H₅⁴⁺ as an irregular cluster: a lower bound from the local energy, built term by term

An electron moves around these fixed nuclei, with positions (x, y, z) in bohr:
  1: charge 1 at (−0.6, −1.2, 1.1)
  2: charge 1 at (0, −0.5, −1.5)
  3: charge 1 at (2.1, −0.4, 0.1)
  4: charge 1 at (−2, 0.4, −0.1)
  5: charge 1 at (0.6, 1.7, 0.4)
E is the ground-state energy. In atomic units, without the constant repulsion between the nuclei, H = −∇²/2 + V, where V is the sum over the nuclei of −(charge)/(distance from the nucleus). Write Δ for ∇².
A variational calculation with many Gaussians gives E ≈ −2.2216 (computed). The task is to prove a lower bound without a basis set.

Terms that are alike share a coefficient, and are written as sums:
  Σ is over all the nuclei
  Σ_A is over nucleus 1
  Σ_B is over nucleus 2
  Σ_C is over nucleus 3
  Σ_D is over nucleus 4
  Σ_F is over nucleus 5
  Σ_K is over the pair (1, 4), 2.4 apart
  Σ_L is over the pair (2, 4), 2.6 apart
  Σ_M is over the pair (3, 5), 2.6 apart
  Σ_N is over the pair (2, 3), 2.6 apart
  Σ_O is over the pair (1, 2), 2.8 apart
  Σ_P is over the pair (2, 5), 3.0 apart
  Σ_T is over the triple (1, 2, 4)
Inside a sum, a, b and d are the electron's distances from the first, second and third nucleus. So |∇a| = 1 and Δa = 2/a, and c = ∇a·∇b is the cosine of the angle between the directions to the two nuclei. Also r² = x² + y² + z².

The local energy of φ = exp(−S) is
  W = Hφ/φ = V + ΔS/2 − |∇S|²/2.
For any state ψ, integration by parts gives ⟨ψ|H − W|ψ⟩ = ∫|∇ψ − ψ∇φ/φ|²/2 ≥ 0, so E ≥ inf W (Barta's inequality). Here S must be finite inside the region. It may have cusps, but no kink across a surface, which would add a delta function to W. W is concave in the coefficients of S, so optimizing them is a convex problem with one constraint for each configuration, and only a few constraints are active. Adding a multiple of f to S changes W at the rate Δf/2 − ∇S·∇f. It can raise the best bound by at most its coefficient times the sum of these rates, weighted by the active constraints' Lagrange multipliers. Limits are for ε → 0⁺. Where W diverges, the constraint is that its leading coefficient is not negative, and the rates are those of that coefficient. The rates use the printed coefficients. Multipliers and optimized values are only computed. The multipliers add up to 1, apart from those where W diverges, and negligible ones are left out. “Proved” means that W ≥ the bound was verified for all configurations by interval arithmetic on boxes, with 1/r as a coordinate far away, and with each pole bounded through its coefficient. Proved bounds are rounded down, and the gaps and their percentages come from the bounds and E as printed.

Start with S = α Σ_A(a) + β Σ_B(a) + γ Σ_C(a) + δ Σ_D(a) + η Σ_F(a), a product of orbitals on all the nuclei. W's poles at the nuclei must not be negative, so α ≥ 1, β ≥ 1, γ ≥ 1, δ ≥ 1 and η ≥ 1. But far away all the ∇a are parallel, so |∇S|² tends to at least 25, and the best bound is only −25/2. S needs each cusp only near its own nucleus.

Each new term comes from a scan of simple ones, with additive constants sized from the variational calculation. Every candidate in turn is added, with all the coefficients roughly optimized, and one is picked by how close its bound comes to the computed E, with a penalty for a long formula. The other candidates shown are sampled afterwards, favouring those that gain, but leaving out any that beat it or nearly tie. Pairs of the candidates shown are tried too, though some may be skipped. A pair is kept only if it looks clearly better than those tried that include the term picked and have no tiny coefficient. The search also tries dropping a term that it added earlier, or changing any additive constant in it. These tries are reported only when they are adopted.

Round 1. About 410 candidates are tried for a term ζf, including these:
  f = ln(Σ(exp(−0.8a))), for which, with m for the sum, ∇m = Σ((−0.8 exp(−0.8a))∇a), Δm = Σ((0.64 − 1.6/a) exp(−0.8a)) and Δf = Δm/m − |∇m|²/m².
  f = Σ_N(ln(a² + b²)), Δf = Σ_N(12/(a² + b²) − 4a²/(a² + b²)² − 4b²/(a² + b²)² − 8abc/(a² + b²)²).
  f = Σ_N(ln(a + b)), Δf = Σ_N(2/(a(a + b)) + 2/(b(a + b)) − 2(1 + c)/(a + b)²).
  f = Σ_P((a − b)²/(a + b)²), Δf = Σ_P(4(a − b)/(a(a + b)²) − 4(a − b)/(b(a + b)²) + 4(1 − c)/(a + b)² − 4(a − b)²/(a(a + b)³) − 4(a − b)²/(b(a + b)³) + 12(1 + c)(a − b)²/(a + b)⁴).
  f = Σ_O(ln(a² + b²)), Δf = Σ_O(12/(a² + b²) − 4a²/(a² + b²)² − 4b²/(a² + b²)² − 8abc/(a² + b²)²).
  f = Σ_D(a²/(5 + a)), Δf = Σ_D(6/(5 + a) − 6a/(5 + a)² + 2a²/(5 + a)³).
  f = x²y²/(0.5 + r²)³, Δf = 2x²/(0.5 + r²)³ + 2y²/(0.5 + r²)³ − 66x²y²/(0.5 + r²)⁴ + 48r²x²y²/(0.5 + r²)⁵.
With all the coefficients optimized again:
  f | best ζ | bound
  ln(Σ(exp(−0.8a))) | −1.7 | −2.31
  Σ_N(ln(a² + b²)) | no gain (meaning under about 1% of what is left to gain)
  Σ_N(ln(a + b)) | 0.94 | −9.82
  Σ_P((a − b)²/(a + b)²) | −2.2 | −5.48
  Σ_O(ln(a² + b²)) | no gain
  Σ_D(a²/(5 + a)) | −0.93 | −9.82
  x²y²/(0.5 + r²)³ | no gain
Keep ln(Σ(exp(−0.8a))), so that S = α Σ_A(a) + β Σ_B(a) + γ Σ_C(a) + δ Σ_D(a) + η Σ_F(a) + ζ ln(Σ(exp(−0.8a))).
With ζ = −1.74, η = 0.07, δ = 0.03, γ = 0.009, β = 0.13 and α = 0.097, E ≥ −2.315 is proved, which leaves a gap of 0.093 to the computed E.
At the optimum, the active constraints are:
  (1) (0.1, 0, 0.1), 1.7 from nuclei 1 and 2: multiplier 0.58
  (2) (0.16, −0.6, −2.13), 0.66 from nucleus 2: multiplier 0.21
  (3) (−0.7, −1.5, 1.6), 0.59 from nucleus 1: multiplier 0.1
  (4) (−2.37, 0.54, −0.05), 0.40 from nucleus 4: multiplier 0.09
  (5) (2.46, −0.41, 0.17), 0.37 from nucleus 3: multiplier 0.02

Round 2. About 370 candidates are tried for a term κf, including these:
  f = √(2 + r²), Δf = 3/√(2 + r²) − r²/((2 + r²)√(2 + r²)).
  f = ln(5 + r²), Δf = 6/(5 + r²) − 4r²/(5 + r²)².
  f = Σ_N(a/(5 + b)), Δf = Σ_N(2/(a(5 + b)) − 2a/(b(5 + b)²) − 2c/(5 + b)² + 2a/(5 + b)³).
  f = Σ_T(ln(a + b + d)).
  f = Σ_P(a/(5 + b)), Δf = Σ_P(2/(a(5 + b)) − 2a/(b(5 + b)²) − 2c/(5 + b)² + 2a/(5 + b)³).
With all the coefficients optimized again:
  f | rates at (1), (2), (3), (4), (5) | weighted sum | best κ | bound
  √(2 + r²) | 1.0, −0.89, −0.93, −0.97, −1.0 | 0.19 | 0.29 | −2.279
  ln(5 + r²) | 0.59, −0.50, −0.52, −0.53, −0.54 | 0.13 | 0.36 | −2.281
  Σ_N(a/(5 + b)) | 0.0452, −0.00936, −0.114, −0.0782, −0.336 | −0.00091 | no gain
  Σ_T(ln(a + b + d)) | 0.20, −0.39, −0.39, −0.28, −0.36 | −0.037 | −0.070 | −2.311
  Σ_P(a/(5 + b)) | 0.052, −0.0085, −0.10, −0.10, −0.11 | 0.0072 | 0.31 | −2.310
Keep √(2 + r²), so that S = α Σ_A(a) + β Σ_B(a) + γ Σ_C(a) + δ Σ_D(a) + η Σ_F(a) + ζ ln(Σ(exp(−0.8a))) + κ√(2 + r²).
With κ = 0.3, ζ = −1.86, η = −0.02, δ = −0.05, γ = −0.06, β = 0.023 and α = −0.012, E ≥ −2.281 is proved, which leaves a gap of 0.059.

Round 3. About 370 candidates are tried for a term νf, including these:
  f = xy/(5 + r²)², Δf = 24r²xy/(5 + r²)⁴ − 28xy/(5 + r²)³.
  f = Σ_L(1/(2 + ab)), Δf = Σ_L(−2a/(b(2 + ab)²) − 2b/(a(2 + ab)²) − 2c/(2 + ab)² + 2a²/(2 + ab)³ + 2b²/(2 + ab)³ + 4abc/(2 + ab)³).
  f = ln(Σ_A(exp(−1.2a)) + 0.5 Σ_B(exp(−1.2a)) + Σ_C(exp(−1.2a)) + Σ_D(exp(−1.2a)) + Σ_F(exp(−1.2a))).
  f = Σ_K(1/(a + b)), Δf = Σ_K(−2/(a(a + b)²) − 2/(b(a + b)²) + 4(1 + c)/(a + b)³).
  f = Σ_D(1/(2 + a²)), Δf = Σ_D(8a²/(2 + a²)³ − 6/(2 + a²)²).
  f = Σ_O((a − b)⁴), Δf = Σ_O(8(a − b)³/a − 8(a − b)³/b + 24(1 − c)(a − b)²).
  f = ln(2 + r²), Δf = 6/(2 + r²) − 4r²/(2 + r²)².
With all the coefficients optimized again:
  f | best ν | bound
  xy/(5 + r²)² | 0.17 | −2.278
  Σ_L(1/(2 + ab)) | 0.052 | −2.278
  ln(Σ_A(exp(−1.2a)) + 0.5 Σ_B(exp(−1.2a)) + Σ_C(exp(−1.2a)) + Σ_D(exp(−1.2a)) + Σ_F(exp(−1.2a))) | 0.22 | −2.269
  Σ_K(1/(a + b)) | no gain
  Σ_D(1/(2 + a²)) | no gain
  Σ_O((a − b)⁴) | −0.000094 | −2.278
  ln(2 + r²) | −0.37 | −2.259
Keep ln(2 + r²), so that S = α Σ_A(a) + β Σ_B(a) + γ Σ_C(a) + δ Σ_D(a) + η Σ_F(a) + ζ ln(Σ(exp(−0.8a))) + κ√(2 + r²) + ν ln(2 + r²).
With ν = −0.4, κ = 1.2, ζ = −2.09, η = −0.2, δ = −0.18, γ = −0.19, β = −0.136 and α = −0.17, E ≥ −2.261 is proved, which leaves a gap of 0.039.
At the optimum, the active constraints are:
  (1) (−1.17, −0.65, 0.1), 1.3 from nucleus 1: multiplier 0.457
  (2) (0.8, −0.3, −1.8), 0.88 from nucleus 2: multiplier 0.22
  (3) (1.05, 1.94, 0.54), 0.53 from nucleus 5: multiplier 0.18
  (4) (0, 0, 0), 1.6 from nucleus 2: multiplier 0.11
  (5) (1, 0.4, −1), 1.4 from nucleus 2: multiplier 0.03
  (6) (−1, −1.3, 1.4), 0.51 from nucleus 1: multiplier 0.003

Round 4. About 360 candidates are tried for a term τf, including these:
  f = Σ_A(ln(2 + a²)), Δf = Σ_A(6/(2 + a²) − 4a²/(2 + a²)²).
  f = ln(Σ_A(exp(−1.2a)) + 0.7 Σ_B(exp(−1.2a)) + Σ_C(exp(−1.2a)) + Σ_D(exp(−1.2a)) + Σ_F(exp(−1.2a))).
  f = ln(Σ_A(exp(−2a)) + 0.5 Σ_B(exp(−2a)) + Σ_C(exp(−2a)) + Σ_D(exp(−2a)) + Σ_F(exp(−2a))).
  f = ln(Σ_A(exp(−0.5a)) + Σ_B(exp(−0.5a)) + Σ_C(exp(−0.5a)) + Σ_D(exp(−0.5a)) + 2 Σ_F(exp(−0.5a))).
  f = Σ_L(a/(0.5 + b)), Δf = Σ_L(2/(a(0.5 + b)) − 2a/(b(0.5 + b)²) − 2c/(0.5 + b)² + 2a/(0.5 + b)³).
  f = Σ_L((a − b)³), Δf = Σ_L(−6a²/b + 30a + 6b²/a − 30b − 12ac + 12bc).
  f = Σ_N(ln(a + b)).
With all the coefficients optimized again:
  f | rates at (1), (2), (3), (4), (5), (6) | weighted sum | best τ | bound
  Σ_A(ln(2 + a²)) | 0.51, −0.51, −0.53, 0.35, −0.33, 0.58 | 0.056 | 0.023 | −2.258
  ln(Σ_A(exp(−1.2a)) + 0.7 Σ_B(exp(−1.2a)) + Σ_C(exp(−1.2a)) + Σ_D(exp(−1.2a)) + Σ_F(exp(−1.2a))) | −0.027, 0.42, −0.27, 0.065, 0.32, −0.33 | 0.047 | 0.29 | −2.253
  ln(Σ_A(exp(−2a)) + 0.5 Σ_B(exp(−2a)) + Σ_C(exp(−2a)) + Σ_D(exp(−2a)) + Σ_F(exp(−2a))) | 0.47, 0.57, −0.80, 0.89, 1.1, −0.94 | 0.32 | 0.021 | −2.256
  ln(Σ_A(exp(−0.5a)) + Σ_B(exp(−0.5a)) + Σ_C(exp(−0.5a)) + Σ_D(exp(−0.5a)) + 2 Σ_F(exp(−0.5a))) | −0.073, 0.19, 0.0084, −0.16, 0.013, 0.14 | −0.0068 | −0.12 | −2.259
  Σ_L(a/(0.5 + b)) | 0.074, 0.0047, −0.0034, 0.18, 0.090, −0.22 | 0.056 | no gain
  Σ_L((a − b)³) | 3.9, 15, −0.21, −2.8, 0.57, 0.47 | 4.8 | 0.00044 | −2.258
  Σ_N(ln(a + b)) | −0.035, −0.029, −0.24, 0.20, 0.14, −0.35 | −0.040 | −0.022 | −2.259
Keep ln(Σ_A(exp(−1.2a)) + 0.7 Σ_B(exp(−1.2a)) + Σ_C(exp(−1.2a)) + Σ_D(exp(−1.2a)) + Σ_F(exp(−1.2a))), so that S = α Σ_A(a) + β Σ_B(a) + γ Σ_C(a) + δ Σ_D(a) + η Σ_F(a) + ζ ln(Σ(exp(−0.8a))) + κ√(2 + r²) + ν ln(2 + r²) + τ ln(Σ_A(exp(−1.2a)) + 0.7 Σ_B(exp(−1.2a)) + Σ_C(exp(−1.2a)) + Σ_D(exp(−1.2a)) + Σ_F(exp(−1.2a))).
With τ = 0.3, ν = −0.4, κ = 1.2, ζ = −2.74, η = −0.22, δ = −0.22, γ = −0.23, β = −0.175 and α = −0.195, E ≥ −2.255 is proved, which leaves a gap of 0.033.
At the optimum, the active constraints are:
  (1) (−0.86, −0.28, 0.09), 1.3 from nucleus 4: multiplier 0.38
  (2) (0.6, −0.2, −2), 0.84 from nucleus 2: multiplier 0.28
  (3) (1.27, 1.68, 0.4), 0.67 from nucleus 5: multiplier 0.19
  (4) (−1.05, −0.99, 0.73), 0.62 from nucleus 1: multiplier 0.15

Round 5. About 350 candidates are tried for a term ξf, including these:
  f = Σ_O(a/(1 + b)), Δf = Σ_O(2/(a(1 + b)) − 2a/(b(1 + b)²) − 2c/(1 + b)² + 2a/(1 + b)³).
  f = Σ_K(ab/(5 + a + b)), Δf = Σ_K(2a/(b(5 + a + b)) + 2b/(a(5 + a + b)) + 2c/(5 + a + b) − 2a(2 + c)/(5 + a + b)² − 2b(2 + c)/(5 + a + b)² + 4ab(1 + c)/(5 + a + b)³).
  f = Σ_K(ab/(a + b)), Δf = Σ_K(2a/(b(a + b)) + 2b/(a(a + b)) + 2c/(a + b) − 2a(2 + c)/(a + b)² − 2b(2 + c)/(a + b)² + 4ab(1 + c)/(a + b)³).
  f = ln(Σ_A(exp(−1.2a)) + 2 Σ_B(exp(−1.2a)) + Σ_C(exp(−1.2a)) + Σ_D(exp(−1.2a)) + Σ_F(exp(−1.2a))).
  f = Σ_K(a/(5 + b)), Δf = Σ_K(2/(a(5 + b)) − 2a/(b(5 + b)²) − 2c/(5 + b)² + 2a/(5 + b)³).
  f = Σ_P(ln(a + b)), Δf = Σ_P(2/(a(a + b)) + 2/(b(a + b)) − 2(1 + c)/(a + b)²).
  f = Σ_N(1/(5 + ab)), Δf = Σ_N(−2a/(b(5 + ab)²) − 2b/(a(5 + ab)²) − 2c/(5 + ab)² + 2a²/(5 + ab)³ + 2b²/(5 + ab)³ + 4abc/(5 + ab)³).
With all the coefficients optimized again:
  f | rates at (1), (2), (3), (4) | weighted sum | best ξ | bound
  Σ_O(a/(1 + b)) | 0.31, −0.16, −0.045, 0.34 | 0.12 | 0.016 | −2.252
  Σ_K(ab/(5 + a + b)) | 0.15, −0.41, −0.35, 0.18 | −0.097 | −0.15 | −2.246
  Σ_K(ab/(a + b)) | 0.12, −0.52, −0.45, 0.28 | −0.14 | −0.050 | −2.250
  ln(Σ_A(exp(−1.2a)) + 2 Σ_B(exp(−1.2a)) + Σ_C(exp(−1.2a)) + Σ_D(exp(−1.2a)) + Σ_F(exp(−1.2a))) | −0.034, 0.31, −0.033, −0.49 | −0.0059 | no gain
  Σ_K(a/(5 + b)) | 0.11, −0.089, −0.045, 0.17 | 0.034 | 0.36 | −2.248
  Σ_P(ln(a + b)) | 0.095, −0.22, −0.15, −0.068 | −0.064 | −0.043 | −2.252
  Σ_N(1/(5 + ab)) | −0.0026, 0.028, 0.012, 0.013 | 0.011 | 0.38 | −2.250
Keep Σ_K(ab/(5 + a + b)), so that S = α Σ_A(a) + β Σ_B(a) + γ Σ_C(a) + δ Σ_D(a) + η Σ_F(a) + ζ ln(Σ(exp(−0.8a))) + κ√(2 + r²) + ν ln(2 + r²) + τ ln(Σ_A(exp(−1.2a)) + 0.7 Σ_B(exp(−1.2a)) + Σ_C(exp(−1.2a)) + Σ_D(exp(−1.2a)) + Σ_F(exp(−1.2a))) + ξ Σ_K(ab/(5 + a + b)).
With ξ = −0.15, τ = 0.28, ν = −0.5, κ = 1.47, ζ = −2.78, η = −0.28, δ = −0.24, γ = −0.262, β = −0.238 and α = −0.219, E ≥ −2.247 is proved, which leaves a gap of 0.025.
At the optimum, the active constraints with the largest multipliers are:
  (1) (1.16, 0.47, −0.4), 1.4 from nucleus 3: multiplier 0.442
  (2) (−1.13, −1.48, 0.89), 0.64 from nucleus 1: multiplier 0.31
  (3) (0, 0, −0.1), 1.5 from nucleus 2: multiplier 0.1
  (4) (0.1, 0.4, −2.5), 1.3 from nucleus 2: multiplier 0.08

Round 6. About 350 candidates are tried for a term θf, including these:
  f = Σ_T(abd/(a + b + d)³).
  f = Σ_K(ln(a + b)), Δf = Σ_K(2/(a(a + b)) + 2/(b(a + b)) − 2(1 + c)/(a + b)²).
  f = Σ_B(a²/(5 + a)), Δf = Σ_B(6/(5 + a) − 6a/(5 + a)² + 2a²/(5 + a)³).
  f = Σ_M((a − b)²), Δf = Σ_M(12 − 4a/b − 4b/a − 4c).
  f = z²/√(0.5 + r²), Δf = −7z²/((0.5 + r²)√(0.5 + r²)) + 3r²z²/((0.5 + r²)²√(0.5 + r²)) + 2/√(0.5 + r²).
  f = y²/(2 + r²)², Δf = 2/(2 + r²)² − 28y²/(2 + r²)³ + 24r²y²/(2 + r²)⁴.
With all the coefficients optimized again:
  f | best θ | bound
  Σ_T(abd/(a + b + d)³) | no gain
  Σ_K(ln(a + b)) | no gain
  Σ_B(a²/(5 + a)) | 0.030 | −2.2454
  Σ_M((a − b)²) | 0.0037 | −2.2410
  z²/√(0.5 + r²) | 0.0031 | −2.2458
  y²/(2 + r²)² | 0.047 | −2.2452
Keep Σ_M((a − b)²), so that S = α Σ_A(a) + β Σ_B(a) + γ Σ_C(a) + δ Σ_D(a) + η Σ_F(a) + ζ ln(Σ(exp(−0.8a))) + κ√(2 + r²) + ν ln(2 + r²) + τ ln(Σ_A(exp(−1.2a)) + 0.7 Σ_B(exp(−1.2a)) + Σ_C(exp(−1.2a)) + Σ_D(exp(−1.2a)) + Σ_F(exp(−1.2a))) + ξ Σ_K(ab/(5 + a + b)) + θ Σ_M((a − b)²).
With θ = 0.004, ξ = −0.11, τ = 0.25, ν = −0.5, κ = 1.48, ζ = −2.726, η = −0.279, δ = −0.249, γ = −0.273, β = −0.23 and α = −0.229, E ≥ −2.2416 is proved, which leaves a gap of 0.020.

In all, S = −0.229 Σ_A(a) − 0.23 Σ_B(a) − 0.273 Σ_C(a) − 0.249 Σ_D(a) − 0.279 Σ_F(a) − 2.726 ln(Σ(exp(−0.8a))) + 1.48√(2 + r²) − 0.5 ln(2 + r²) + 0.25 ln(Σ_A(exp(−1.2a)) + 0.7 Σ_B(exp(−1.2a)) + Σ_C(exp(−1.2a)) + Σ_D(exp(−1.2a)) + Σ_F(exp(−1.2a))) − 0.11 Σ_K(ab/(5 + a + b)) + 0.004 Σ_M((a − b)²)
gives E ≥ −2.2416. The gap is 0.90% of the binding energy, −E.